Temple's inequality by Wick ordering in two dimensions

(a) A particle in two dimensions has H = −∇² + V with V = x⁴/10 − xy/5 + y² (ħ²/2m = 1). E₀ is its lowest energy. Enclose E₀ from the mean and variance of H in a Gaussian.
(b) As in (a), with V = x⁴/10 + 4x² − xy/5 + y².

Bounds are rounded outwards (lower ones down, upper ones up), and energy variances are rounded up. Gaps and percentages come from the rounded numbers as printed.

(a) The ground state is unchanged by every reversal of coordinates that keeps V; let E₁ be the next such level. With V₀ = 4x²/9 + 4y²/9,
  V − V₀ = (1/10)(x² − 43/18)² + (1/30)(x − 3y)² + 23y²/90 − 1849/3240
V₀'s first such excited state is the one that grows as x² times its Gaussian, at 2/3 + 2/3 + 4/3 + 4/3 = 4, so E₁ ≥ 4 − 1849/3240 > 17/5 = ρ. If E₁ ≥ ρ, then (H − E₀)(H − ρ) ≥ 0, so a state of mean energy η < ρ and variance σ² gives Temple's bounds η − σ²/(ρ − η) ≤ E₀ ≤ η.

If a Gaussian φ² gives x the variance α, the Wick powers :x²: = x² − α, :x³: = x³ − 3αx and :x⁴: = x⁴ − 6αx² + 3α² are orthogonal, with ⟨(:xⁿ:)²⟩ = n!αⁿ. Mixed powers are their products. In them, the constant term of Hφ/φ is η and the rest gives σ².

Take φ = e^(−x²/2 − y²/2), with variances (1/2, 1/2). Then
  Hφ/φ = x⁴/10 − x² − xy/5 + 2
    = (1/10):x⁴: − (7/10):x²: − (1/5):xy: + 63/40
  σ² = (1/10)²(3/2) + (7/10)²(1/2) + (1/5)²(1/4) ≤ 0.27
with 91% of that from :x²:. So η = 63/40 and E₀ ≥ 63/40 − 0.27/(17/5 − 63/40) = 4167/2920 > 1.427.

Take φ = e^(−x²/3 − y²/2), with variances (3/4, 1/2). Then
  Hφ/φ = x⁴/10 − 4x²/9 − xy/5 + 5/3
    = (1/10):x⁴: + (1/180):x²: − (1/5):xy: + 721/480
  σ² = (1/10)²(243/32) + (1/180)²(9/8) + (1/5)²(3/8) ≤ 0.091
with 83% of that from :x⁴:. So η = 721/480 and E₀ ≥ 721/480 − 0.091/(17/5 − 721/480) > 1.454.

So 1.454 ≤ E₀ ≤ 1.503, a gap of 3.3% of the zero-point energy (1.49). Numerically (uncertified) E₀ ≈ 1.4874. On the same scale the lower bounds 1.427 and 1.454 miss it by 4.1% and 2.2%, and the upper bounds 1.575 and 1.503 by 5.9% and 1.0%.

(b) With V₀ = 4x² + 81y²/100,
  V − V₀ = (1/10)(x² − 5/3)² + (1/3)(x − 3y/10)² + 4y²/25 − 5/18
V₀'s first such excited state is the one that grows as y² times its Gaussian, at 2 + 9/10 + 9/5 + 9/5 = 13/2, so E₁ ≥ 13/2 − 5/18 = 56/9 = ρ.

Take φ = e^(−x² − y²/2), with variances (1/4, 1/2). Then
  Hφ/φ = x⁴/10 − xy/5 + 3
    = (1/10):x⁴: + (3/20):x²: − (1/5):xy: + 483/160
  σ² = (1/10)²(3/32) + (3/20)²(1/8) + (1/5)²(1/8) ≤ 0.00875
with 57% of that from :xy:. So η = 483/160 and E₀ ≥ 483/160 − 0.00875/(56/9 − 483/160) > 3.01601.

So 3.01601 ≤ E₀ ≤ 3.01875, a gap of 0.091% of the zero-point energy. Numerically (uncertified) E₀ ≈ 3.017550. On the same scale the lower bound misses it by 0.051%, and the upper by 0.040%.